A spin glass with unequal bonds on the square bilayer, repeating every 24 sites

The infinite square bilayer consists of the integer points (x, y, z) with z = 0 or 1, with metric R² = x² + y² + z². Spins σ = ±1 have H = −Σ J σσ′, with bonds on the pairs at R² = 1. The couplings have periods (4,0,0) and (0,3,0). A cell's sites are a (0,0,0), b (1,0,0), c (2,0,0), d (3,0,0), e (0,1,0), f (1,1,0), g (2,1,0), h (3,1,0), i (0,2,0), j (1,2,0), k (2,2,0), l (3,2,0), m (0,0,1), n (1,0,1), o (2,0,1), p (3,0,1), q (0,1,1), r (1,1,1), s (2,1,1), t (3,1,1), u (0,2,1), v (1,2,1), w (2,2,1), x (3,2,1). Two letters name a bond, which may cross into the next cell. Unless listed, J = 1.

Sample 1: J = −1 on ad, ai, am, cg, ck, hl, mp, no, qr, qt, rv, st, ux, wx; J = −2 on nv, op, px, uv; J = 2 on bc, bn, cd, ij, kl, mq, sw, vw; J = −3 on bf, eq, ow; J = 3 on ab, bj, fj, gh, gk, jk, lx, qu.
Sample 2: J = −1 on ab, ad, ai, am, bc, dp, gh, gs, lx, mn, qt; J = −2 on dl, fj, op, os; J = 2 on ae, ck, ht, mp, mq, qu; J = −3 on cg, ef, eq, hl, iu, st; J = 3 on bn, fr, jv, kw, ow, rs, rv, vw.
Sample 3: J = −1 on ae, bj, cd, co, dl, gk, ht, ij, no, nv, px, rv, st, vw; J = −2 on ad, qu, wx; J = 2 on am, cg, ef, il, jv, kw, nr, op, os, rs, tx; J = −3 on bf, ow; J = 3 on bc, gh, gs, lx, mn, mu, sw.
Sample 4: J = −1 on bc, co, dl, dp, gh, ht, ij, jk, jv, px, sw; J = −2 on ad, fj, mq; J = 2 on ae, bf, mu, nr, nv, ow, rv; J = −3 on bn, ef, iu, op; J = 3 on ck, gs, kw, pt, qr, qu, uv.

Bound each sample's ground-state energy per cell, E₀, over all configurations of the infinite lattice.

Per cell, E = −S + 2W, where S is the sum of the strengths |J|, and W is that sum over the broken (positive) terms. A loop with a negative product of J is frustrated: it must break a bond. If such loops are weighted so that those through each term add to at most its strength, their total weight is at most W. Those tried here repeat no letter, and loops must close in the infinite lattice.

Sample 1 has S = 94. Its shortest candidates have 4 terms (abfe, abji, abnm, adhe, adpm, bckj, bcon, bfrn, bjvn, cdhg, cdlk, cdpo, cgso, dlxp, ehli, eiuq, fjvr, ghlk, ghts, hlxt, ijvu, ilxu, klxw, mnrq, mpxu, nosr, nowv, qrvu, rswv), and the best weights give W ≥ 29/2. Breaking ai, ck, dh, dp, ef, gs, hl, iu, kw, mu, no, rv in every cell and bn, jv, mn, nr in 1/2 of the cells would pay for these, but gives abfjie no break. Allowing up to 6, 8 terms (159, 981 candidates) gives 63/4, 16.
The certificate puts weight 1 on abji, bckj, cdhg, dlxp, ghlk, ghts, ilxu, klxw, nowv, mpxtqu; 1/2 on abfe, abnm, bfrn, bjvn, mnrq, qrvu, rswv, abfjie, abfeqm, bcosrf, bjiequvn, bcoswvjf. So E₀ ≥ −94 + 2·16 = −62.
Setting σ = −1 only on a, b, c, d, e, i, n, o, r, s, v, w, and reversing all spins with each step of (4,0,0) or (0,3,0), breaks ck, dh, dp, ef, fr, gs, hl, ij, iu, jv, kw, mn, mu, no, rv, so W = 16 and E₀ = −62. The shortest loops proved 91% of W. A ground state can break terms with spare strength only at zero density, and here these are ad, cd, eh, eq, fg, fj, gk, jk, mq, op, ow, pt, qu, sw, uv.

Sample 2 has S = 98. Its shortest candidates have 4 terms (abnm, adhe, adli, adpm, aium, bckj, bcon, cdlk, cgso, dhtp, dlxp, ehli, fgkj, fgsr, fjvr, ghts, gkws, ijvu, klxw, mnrq, mnvu, mptq, nosr, opts, opxw, qtxu, stxw), and the best weights give W ≥ 25/2. Breaking am, bc, fj, gs, kl, nr, pt, px, tx, uv in every cell and ad, eh, il in 1/2 of the cells would pay for these, but gives aeqmui no break. Allowing up to 6 terms (167 candidates) gives 15.
The certificate puts weight 2 on fjvr; 1 on aium, adhe, cdlk, dlxp, ghts, ijvu, nosr, opts, stxw, abnmqe, bfgckj, bcowvn, eilhtq. So E₀ ≥ −98 + 2·15 = −68.
Setting σ = +1 only on a, c, d, e, h, i, p, t, x, and reversing all spins with each step of (4,0,0), breaks ai, ck, co, dp, eh, fj, gs, ij, mn, os, qt, wx, so W = 15 and E₀ = −68. The shortest loops proved 83% of W. Strength is spare on bn, cg, ef, eq, fr, gk, hl, iu, kw, mp, mq, op, ow, qr, qu, rs, rv, ux, vw.

Sample 3 has S = 92. Its shortest candidates have 4 terms (adpm, aeqm, bcgf, bckj, bfrn, cdhg, cgso, dhtp, efji, ehtq, eiuq, fgkj, fjvr, ghlk, gkws, hlxt, ijvu, jkwv, klxw, mnvu, mpxu, nosr, opts, opxw, qtxu), and the best weights give W ≥ 15. Breaking ae, cg, ei, fr, gk, ht, jk, kl, mp, os, px, uv, ux in every cell would pay for these, but gives abfeqm no break. Allowing up to 6 terms (163 candidates) gives 16.
The certificate puts weight 1 on aeqm, adpm, bfrn, bcgf, cdhg, efji, gkws, hlxt, jkwv, nosr, opts, opxw, qtxu, abjvui, cklxwo, mnvrqu. So E₀ ≥ −92 + 2·16 = −60.
Setting σ = +1 only on a, b, c, j, m, n, v, and reversing all spins with each step of (0,3,0), breaks cg, fj, gk, ht, jk, mp, mq, nr, qu, st, uv, wx, so W = 16 and E₀ = −60. The shortest loops proved 94% of W. Strength is spare on ad, bc, bf, dl, ef, eh, gh, gs, il, lx, mn, mu, ow, rs, sw.

Sample 4 has S = 92. Its shortest candidates have 4 terms (abfe, abji, abnm, adhe, aeqm, aium, bcgf, bcon, bfrn, cdhg, cdlk, cdpo, cgso, ckwo, dlxp, efji, efrq, ehtq, eiuq, ghlk, gkws, hlxt, ijvu, ilxu, mnrq, mptq, mpxu, opts, rswv, stxw), and the best weights give W ≥ 13. Breaking ai, bf, co, dh, eq, ij, kl, lx, mn, mp, st, sw in every cell would pay for these, but gives abjvum no break. Allowing up to 6 terms (158 candidates) gives 14.
The certificate puts weight 1 on aium, abfe, adhe, bcgf, ckwo, cdlk, efji, efrq, gkws, ilxu, mnrq, mptq, ghtpos, noptsr. So E₀ ≥ −92 + 2·14 = −64.
Setting σ = +1 only on c, d, e, h, i, j, l, m, n, o, and reversing all spins with each step of (0,3,0), breaks ae, am, cg, co, eq, ij, kl, lx, mp, nr, os, sw, so W = 14 and E₀ = −64. The shortest loops proved 93% of W. Strength is spare on ad, bj, bn, ck, dp, fj, gs, hl, iu, jk, jv, kw, mu, nv, op, ow, px, qr, qu, rv, tx, uv, vw, wx.

All this took 2 s.